Boundary terms in a cluster bound for the ionic Hubbard model on the chain of edge-sharing hexagons at n = 1

Spin-½ electrons move on an infinite one-dimensional lattice with sites A, B, C and D in each cell. Each cell's bonds, with the far end's cell offset in brackets, are of three types:
  α (legs): A–B, B–A(1), with t = 1
  β (legs): C–D, D–C(1), with t = 1
  γ (rungs): A–C, with t = 0.5
Coordination numbers are 3 for A and C, and 2 for B and D.

  H = −Σ_bonds t T_ij + Σ_sites [(U/2) q_i² + ε q_i],

with T_ij = Σ_σ (c†_iσ c_jσ + h.c.) and q_i = n_i − 1. Here U = 10; ε = 0.5 on A and D; ε = −0.5 on B and C. There is n = 1 electron per site, and e is the ground-state energy per site.

Take the cluster A0 B0 C0 D0 A1, with sites numbered 1 to 5 in that order. Sites are named by position, so B1 is site B of cell 1. Which equalities between the means of equivalent operators raise its lower bound on e most, starting from equal weights?

Bounds are rounded outwards (lower ones down, upper ones up). Gaps and percentages come from the printed numbers.

Averaging a ground state over the lattice's symmetries keeps its energy and gives equivalent terms equal means. So if a cluster operator h has the same total coefficient, for each type of term, as one cell of H − μ Σ q_i, then 4e = ⟨h⟩, which is at least the lowest level λ of h over all sectors of particle number and Sᶻ. Each bound has its own best μ, and a cluster's means refer to a mixture of the lowest states of h with the right density. The cluster has the bonds α 12 25, β 34, γ 13. Equal weights give
  h = −(T_12 + T_25) − 2 T_34 − 0.5 T_13 + 2.5(q_1² + q_5²) + 5(q_2² + q_3² + q_4²) + 0.25(q_1 + q_5) − 0.5(q_2 + q_3) + 0.5 q_4 − μ[0.5(q_1 + q_5) + (q_2 + q_3 + q_4)],
and e ≥ −0.55155 at μ ≈ −1.46. The largest sector has 100 states.

Upper bounds come from trial states. Uncorrelated sites, filled at random so as to minimize just the on-site terms, have energy 0. A Hartree–Fock state (local spins up to 0.48, hardly any net spin) gives e ≤ −0.21188. Matrix-product states of bond dimension 16, 40 and 100 give e ≤ −0.26906, −0.27551 and −0.27718. A gap is the distance from a lower bound to −0.27718, relative to the energy 0.27718 gained over the uncorrelated sites.

If operators F and G are equivalent in the lattice, a multiple of F − G may be added to h, and the best one forces ⟨F⟩ = ⟨G⟩. We write S_i for the spin at i, X_ij = Σ_σ (c†_iσ c_jσ + h.c.)(n_i,−σ − ½), Y_ij = Σ_σ (c†_iσ c_jσ + h.c.)(n_i,−σ − n_j,−σ)² and S_ij = ½ c†_i σ c_j + h.c. (σ being the Pauli matrices). For the five types of operator whose means disagree most, among simple ones on up to three orbitals, imposing just the most violated relation gives
  X_14 − X_54, with mean 0.048: e ≥ −0.54920;
  S_2·S_14 − S_2·S_45, with mean 0.039: e ≥ −0.55057;
  S_1·S_45 − S_5·S_14, with mean 0.027: e ≥ −0.54908;
  q_5² T_24 − q_1² T_24, with mean 0.017: e ≥ −0.55005;
  S_1·S_4 − S_4·S_5, with mean 0.012: e ≥ −0.55146.
Each step below makes such trials and keeps the best, reoptimizing all coefficients. An arrow is a translation, and ~ another symmetry.
step | F | G | their sites | ⟨F⟩, ⟨G⟩ before | both after | lower bound | its rise as a share of the starting gap
1 | S_1·S_45 | S_5·S_14 | A0 D0 A1 ~ A1 A0 D0 | 0.003, −0.024 | −0.010 | −0.54908 | 0.9%
2 | X_41 | X_45 | D0 A0 ~ D0 A1 | 0.007, −0.015 | −0.006 | −0.54787 | 0.4%
3 | X_14 | X_54 | A0 D0 ~ A1 D0 | 0.028, 0.013 | 0.020 | −0.54716 | 0.3%
4 | S_2·S_45 | S_2·S_14 | B0 D0 A1 ~ B0 A0 D0 | 0.031, 0.021 | 0.027 | −0.54701 | 0.1%
5 | Y_12 | Y_25 | A0 B0 ~ B0 A1 | 0.704, 0.670 | 0.687 | −0.54697 | 0.01%

At step 3 the largest mismatch, 0.061 between Y_12 and Y_25, would have gained 0.00005, against 0.00071 for the one kept. Steps 1, 2, 3, 4 and 5 bring in operators that h did not contain. Rounded to three decimals, the final certificate, at μ = −1.48, adds to h
  0.785(S_1·S_45 − S_5·S_14) + 0.609(X_41 − X_45) + 0.546(X_14 − X_54) + 0.129(S_2·S_45 − S_2·S_14) + 0.008(Y_12 − Y_25).
With 0, 1, 2, … electrons the lowest levels are about 14.08, 8.33, 3.66, 0.45, −1.59, −2.188, 0.55, 4.61, 10.58, 17.23, 25.92. The proved minimum gives e ≥ −2.18788/4 = −0.54697.

Optimizing the weights of H's terms imposes 3 relations and gives −0.55103. Whole families, with P_ij = c†_i↑ c†_i↓ c_j↓ c_j↑ + h.c. and R_kij = c†_k↑ c†_k↓ (c_i↓ c_j↑ + c_j↓ c_i↑) + h.c., add to that:
family | more relations | lower bound | share of that gap closed
+ X_ij | 5 | −0.54758 | 1.3%
+ S_k·S_ij | 5 | −0.54899 | 0.7%
+ q_k² T_ij | 5 | −0.54954 | 0.5%
+ q_k² S_i·S_j | 5 | −0.54989 | 0.4%
+ S_i·S_j | 2 | −0.54996 | 0.4%
+ P_ij | 2 | −0.54996 | 0.4%
+ q_i q_j | 2 | −0.55001 | 0.4%
+ q_i² q_j² | 2 | −0.55002 | 0.4%
+ Y_ij | 2 | −0.55038 | 0.2%
+ R_kij | 5 | −0.55081 | 0.1%
+ q_k T_ij | 5 | −0.55084 | 0.1%
+ the families on up to two orbitals together | 21 | −0.54738 | 1.3%
+ the families on up to three orbitals together | 52 | −0.54690 | 1.5%
The first eight families' largest mismatches at the optimized weights are X_14 0.039 against X_54 −0.004; S_2·S_14 0.042 against S_2·S_45 0.006; q_5² T_24 −0.001 against q_1² T_24 −0.016; q_4² S_2·S_5 −0.048 against q_4² S_1·S_2 −0.053; S_2·S_5 −0.426 against S_1·S_2 −0.477; P_25 0.046 against P_12 0.042; q_1 q_2 −0.042 against q_2 q_5 −0.046; q_2² q_5² 0.046 against q_1² q_2² 0.042.
The families q_i q_j², q_k S_i·S_j, T_ij and q_k q_i q_j, with twelve relations in all, gain next to nothing alone and have no row. The last row took 0.5 s from a warm start, and the five chosen relations reach 98% of its gain over their starting point.

The gap 0.26972 of the best bound splits among the terms of H by the difference of their uncertified means:
term | coefficient per site | mean in the bound | in the best trial state | part of the gap
q_i² on A | 1.25 | 0.0497 | 0.0541 | 0.006
q_i² on B | 1.25 | 0.0869 | 0.0508 | −0.045
q_i² on C | 1.25 | 0.1133 | 0.0541 | −0.074
q_i² on D | 1.25 | 0.1121 | 0.0508 | −0.077
T_ij on α bonds | −0.5 | 0.7176 | 0.5160 | 0.101
T_ij on β bonds | −0.5 | 1.2547 | 0.5160 | 0.369
T_ij on γ bonds | −0.125 | 0.0660 | 0.1494 | −0.010
Four smaller terms, not listed, make up 0.0002.

Result: −0.54690 ≤ e ≤ −0.27718, a gap of 97%. The lower bound comes from adding the families on up to three orbitals together, by a separate certificate that is not shown. The best mean-field energy found, −0.21188, is too high by 0.06530 to 0.33502.